An electron and a repulsive charge in a quarter disc with a harmonic potential: hypervirial bounds

In effective atomic units, H = −½∇² + 1/r + 0.00125r² acts in the 2D continuum region r < 10, 0 < φ < π/2, with ψ = 0 at r = 10 and ψ = 0 on the flat part of the boundary. Use moments of the density to locate E, the lowest level with the angular factor sin 2φ, and its force on the wall at r = R = 10, meaning −∂E/∂R at fixed potential. Levels are counted within that sector.

Bounds, including intermediate ones, are rounded outwards (lower ones down, upper ones up), and the e at which the search starts is rounded down. Gaps come from the printed numbers.

With r = 10x and e = 200E, u = √r × (radial function) obeys −u″ + Qu = eu, where Q = (15/4)/x² + 20/x + 25x². Let ∫u² dx = 1 and w = u′(1)². For g(0) = 0, the commutator with g∂ + ∂g gives ⟨Dg⟩ = g(1)w, where Dg = ½g‴ + 2(e − Q)g′ − Q′g. So
  g = x: w = 2e − 20⟨1/x⟩ − 100⟨x²⟩
  g = x²: w = 4e⟨x⟩ − (15/2)⟨1/x⟩ − 60 − 150⟨x³⟩
  g = x³: w = 6e⟨x²⟩ − 12 − 100⟨x⟩ − 200⟨x⁴⟩
  g = x⁴: w = 8e⟨x³⟩ − (21/2)⟨x⟩ − 140⟨x²⟩ − 250⟨x⁵⟩
  g = x⁵: w = 10e⟨x⁴⟩ − 180⟨x³⟩ − 300⟨x⁶⟩
  g = x⁶: w = 12e⟨x⁵⟩ + (45/2)⟨x³⟩ − 220⟨x⁴⟩ − 350⟨x⁷⟩
  g = x⁷: w = 14e⟨x⁶⟩ + 60⟨x⁴⟩ − 260⟨x⁵⟩ − 400⟨x⁸⟩
  g = x⁸: w = 16e⟨x⁷⟩ + (231/2)⟨x⁵⟩ − 300⟨x⁶⟩ − 450⟨x⁹⟩
If Dg > 0 inside and g(1) ≤ 0, the two sides have opposite signs, so no level has that e. Dg is linear in e, so checking two energies excludes all between. The windows below are placed knowing the levels, from local-energy bounds.

Since 1/r + 0.00125r² ≥ 0.203, and the lowest level without it is at least 0.1318, E ≥ 0.3348. The search therefore starts at e = 66.

g = 6x − 16x² − 134x³ + 976x⁴ − 2536x⁵ + 3179x⁶ − 1935x⁷ + 460x⁸ has g(1) = 0 and
  x·Dg = e(12x − 64x² − 804x³ + 7808x⁴ − 25360x⁵ + 38148x⁶ − 27090x⁷ + 7360x⁸) + 2568x + 3152x² − 137240x³ + (1060815/2)x⁴ − 788680x⁵ + 312230x⁶ + 622800x⁷ − 1112650x⁸ + 774000x⁹ − 207000x¹⁰.
At e = 66 that is 3360x − 1072x² − 190304x³ + (2091471/2)x⁴ − 2462440x⁵ + 2829998x⁶ − 1165140x⁷ − 626890x⁸ + 774000x⁹ − 207000x¹⁰, which stays above 2.8x on 0 < x < 1, coming closest near x = 0.41.
At e = 68 that is 3384x − 1200x² − 191912x³ + (2122703/2)x⁴ − 2513160x⁵ + 2906294x⁶ − 1219320x⁷ − 612170x⁸ + 774000x⁹ − 207000x¹⁰, which stays above 0.39x on 0 < x < 1, coming closest near x = 0.67.
This excludes 66 ≤ e ≤ 68.

g = 7x − 108x² + 713x³ − 2499x⁴ + 4871x⁵ − 5264x⁶ + 2944x⁷ − 664x⁸ has g(1) = 0 and
  x·Dg = e(14x − 432x² + 4278x³ − 19992x⁴ + 48710x⁵ − 63168x⁶ + 41216x⁷ − 10624x⁸) + 670 − 2076x − (90121/2)x² + 349160x³ − 979020x⁴ + 1192120x⁵ − 217382x⁶ − 1262100x⁷ + 1842400x⁸ − 1177600x⁹ + 298800x¹⁰.
At e = 83 that is 670 − 914x − (161833/2)x² + 704234x³ − 2638356x⁴ + 5235050x⁵ − 5460326x⁶ + 2158828x⁷ + 960608x⁸ − 1177600x⁹ + 298800x¹⁰, which stays above 1.2 on 0 < x < 1, coming closest near x = 0.74.
At e = 94 that is 670 − 760x − (171337/2)x² + 751292x³ − 2858268x⁴ + 5770860x⁵ − 6155174x⁶ + 2612204x⁷ + 843744x⁸ − 1177600x⁹ + 298800x¹⁰, which stays above 0.52 on 0 < x < 1, coming closest near x = 0.25.
This excludes 83 ≤ e ≤ 94.

Local-energy bounds show that the lowest level is the only one between e = 68 and 83, with the next Δ ≈ 51.4 higher. For each degree of g, linear programs extend chains of excluded windows inwards from those two values until the steps become small, each aimed part of the way to the known level and checked exactly. On what is left, any g with g(1) = 1 puts w between the extremes of Dg.
degree | new windows | e ≥ | e ≤ | gap/Δ | w ≥ | w ≤ | seconds
4 | 0 | 68 | 83 | 0.29 | 50 | 90 | 0.06
6 | 0 | 68 | 83 | 0.29 | 59 | 90 | 0.07
8 | 7 | 68.4 | 72.5 | 0.080 | 60.4 | 68.5 | 0.2
10 | 9 | 70.16 | 70.75 | 0.011 | 63.7 | 65.0 | 0.3
12 | 11 | 70.345 | 70.409 | 0.0012 | 64.13 | 64.27 | 0.5
14 | 11 | 70.3819 | 70.3877 | 1.1e-4 | 64.211 | 64.223 | 0.7
16 | 11 | 70.38400 | 70.38448 | 9.3e-6 | 64.2157 | 64.2169 | 0.9
The best of these give 0.3519200 ≤ E ≤ 0.3519224, and the force w/(2R³) = w/2000 lies between 0.03210785 and 0.03210845.

The eigenfunction has e ≈ 70.38, ⟨1/x⟩ ≈ 1.624, ⟨x⟩ ≈ 0.6496 and ⟨x²⟩ ≈ 0.4407 (uncertified), so the first relation reads w ≈ 140.76 − 32.48 − 44.07 ≈ 64.2.